Counting the bound states of a sech-type well on the line

(a) A particle on the line has H = −d²/dx² + V with V = −4 sech²x + sech⁶x (ħ²/2m = 1). How many levels E₀ < E₁ < … lie below the continuum among even states? Also enclose the highest of them.
(b) As in (a), with V = −4 sech²x + 4 sech⁶x.
(c) As in (a), with V = −4 sech²x + 6 sech⁶x.

Bounds are rounded outwards (lower ones down, upper ones up). Gaps and percentages come from the rounded numbers as printed.

(a) All levels below are those among even states. Put y = sech²x ∈ (0, 1], so that y′ = −2y tanh x, tanh²x = 1 − y and V = y³ − 4y. The continuum starts at 0, which is also the min–max value of any level that doesn't exist.

The Pöschl–Teller potential V₀ = −6y has levels eₙ = −(2 − 2n)² for n < 1, and a continuum from 0. Since
  V − V₀ = 2y + y³ ≥ 0
min–max gives E₁ ≥ 0. So there is at most one level among even states.

The state ψ = (sech x)^a has ⟨yⁿ⁺¹⟩/⟨yⁿ⟩ = 2(a + n)/(2a + 2n + 1), and kinetic energy a²/(2a + 1). So ⟨H⟩ = a²/(2a + 1) − 8a/(2a + 1) + 8a(a + 1)(a + 2)/((2a + 1)(2a + 3)(2a + 5)), which has a minimum near a = 1.28, and a = 4/3 gives E₀ ≤ 16/33 − 32/11 + 2240/4301 < −1.9034. That is below 0, so the count among even states is exactly one.

For real W(x), integrating ‖ψ′ + Wψ‖² by parts gives H = A†A + U, with A = d/dx + W and U = V + W′ − W². As A†A ≥ 0, E₀ ≥ inf U, and a number lies under U if the difference can be written with no negative term. With W = (a + by²) tanh x, U = −a² + (a² + a − 4)y − (2ab + 4b)y² + (2ab + 5b + 1)y³ − b²y⁴ + b²y⁵, and inf U is largest near a = 1.31 and b = −0.233. For W = (33/25 − 6y²/25) tanh x,
  W′ = 33y/25 + 24y²/25 − 6y³/5 and W² = 1089/625 − 1089y/625 − 396y²/625 + 396y³/625 + 36y⁴/625 − 36y⁵/625
  U = −1089/625 − 586y/625 + 996y²/625 − 521y³/625 − 36y⁴/625 + 36y⁵/625
  U + 48/25 = (1 − y)[(y − 1/2)²[(1 − y)(72/625 + 36y/625) + 874/1875] + (392/1875)(y − 11/28)²] ≥ 0
so E₀ ≥ −48/25 = −1.92.

So −1.9200 ≤ E₀ ≤ −1.9034, a gap of 0.87% of its binding energy. Numerically (uncertified) E₀ ≈ −1.90590. On the same scale the lower bound misses it by 0.74%, and the upper by 0.13%.

(b) Put y = sech²x ∈ (0, 1], so that y′ = −2y tanh x, tanh²x = 1 − y and V = 4y³ − 4y.

The Pöschl–Teller potential V₀ = −6y has levels eₙ = −(2 − 2n)² for n < 1, and a continuum from 0. Since
  V − V₀ = 2y + 4y³ ≥ 0
min–max gives E₁ ≥ 0. So there is at most one level among even states.

Take ψ = (1 − 3y/8)φ with φ = (sech x)^(3/4), so that ψ′/φ = (33y/32 − 3/4) tanh x. Averaging over the normalized φ², ⟨yⁿ⁺¹⟩/⟨yⁿ⟩ = (4n + 3)/(4n + 5), so ⟨y⟩ = 3/5, ⟨y²⟩ = 7/15, ⟨y³⟩ = 77/195, ⟨y⁴⟩ = 77/221 and ⟨y⁵⟩ = 209/663. Then
  norm = ⟨1 − 3y/4 + 9y²/64⟩ = 1 − 9/20 + 21/320 = 197/320
  kinetic = ⟨9/16 − 135y/64 + 2673y²/1024 − 1089y³/1024⟩ = 9/16 − 81/64 + 6237/5120 − 27951/66560 = 633/6656
  potential = ⟨−4y + 3y² + 55y³/16 − 3y⁴ + 9y⁵/16⟩ = −12/5 + 7/5 + 847/624 − 231/221 + 627/3536 = −677/1326
and E₀ ≤ (633/6656 − 677/1326)/(197/320) < −0.6748. That is below 0, so the count among even states is exactly one.

With W = (a + by²) tanh x, U = −a² + (a² + a − 4)y − (2ab + 4b)y² + (2ab + 5b + 4)y³ − b²y⁴ + b²y⁵, and inf U is largest near a = 0.603 and b = −1.37. For W = (7/12 − 4y²/3) tanh x,
  W′ = 7y/12 + 16y²/3 − 20y³/3 and W² = 49/144 − 49y/144 − 14y²/9 + 14y³/9 + 16y⁴/9 − 16y⁵/9
  U = −49/144 − 443y/144 + 62y²/9 − 38y³/9 − 16y⁴/9 + 16y⁵/9
  U + 39/50 = (y − 7/20)²[(1 − y)[(1 − y)(136/45 + 16y/9) + 41/75] + 2/125] + 43/75000 + 17y/750 ≥ 0
so E₀ ≥ −39/50 = −0.78.

So −0.7800 ≤ E₀ ≤ −0.6748, a gap of 16% of its binding energy. Numerically (uncertified) E₀ ≈ −0.67730. On the same scale the lower bound misses it by 15%, and the upper by 0.37%.

(c) Put y = sech²x ∈ (0, 1], so that y′ = −2y tanh x, tanh²x = 1 − y and V = 6y³ − 4y.

The Pöschl–Teller potential V₀ = −6y has levels eₙ = −(2 − 2n)² for n < 1, and a continuum from 0. Since
  V − V₀ = 2y + 6y³ ≥ 0
min–max gives E₁ ≥ 0. So there is at most one level among even states.

Take ψ = (1 − 3y/5)φ with φ = (sech x)^(1/2), so that ψ′/φ = (3y/2 − 1/2) tanh x. Averaging over the normalized φ², ⟨yⁿ⁺¹⟩/⟨yⁿ⟩ = (2n + 1)/(2(n + 1)), so ⟨y⟩ = 1/2, ⟨y²⟩ = 3/8, ⟨y³⟩ = 5/16, ⟨y⁴⟩ = 35/128 and ⟨y⁵⟩ = 63/256. Then
  norm = ⟨1 − 6y/5 + 9y²/25⟩ = 1 − 3/5 + 27/200 = 107/200
  kinetic = ⟨1/4 − 7y/4 + 15y²/4 − 9y³/4⟩ = 1/4 − 7/8 + 45/32 − 45/64 = 5/64
  potential = ⟨−4y + 24y²/5 + 114y³/25 − 36y⁴/5 + 54y⁵/25⟩ = −2 + 9/5 + 57/40 − 63/32 + 1701/3200 = −679/3200
and E₀ ≤ (5/64 − 679/3200)/(107/200) = −429/1712 < −0.25058. That is below 0, so the count among even states is exactly one.

With W = (a + by + ky²) tanh x, U = −a² + (a² − 2ab + a − 2b − 4)y + (2ab − 2ak − b² + 3b − 4k)y² + (2ak + b² − 2bk + 5k + 6)y³ + (2bk − k²)y⁴ + k²y⁵, and inf U is largest near a = 0.513, b = −0.881 and k = −1.54. For W = (1/2 − 5y/6 − 8y²/5) tanh x,
  W′ = 13y/6 + 39y²/10 − 8y³ and W² = 1/4 − 13y/12 − 13y²/180 + 643y³/180 − 8y⁴/75 − 64y⁵/25
  U = −1/4 − 3y/4 + 143y²/36 − 1003y³/180 + 8y⁴/75 + 64y⁵/25
  U + 59/200 = (y − 3/4)²[(y − 1/8)²(344/75 + 64y/25) + 1/45120 + 13y/900] + (28561/676800)(y − 225/676)² ≥ 0
so E₀ ≥ −59/200 = −0.295.

So −0.29500 ≤ E₀ ≤ −0.25058, a gap of 18% of its binding energy. Numerically (uncertified) E₀ ≈ −0.250708. On the same scale the lower bound misses it by 18%, and the upper by 0.051%.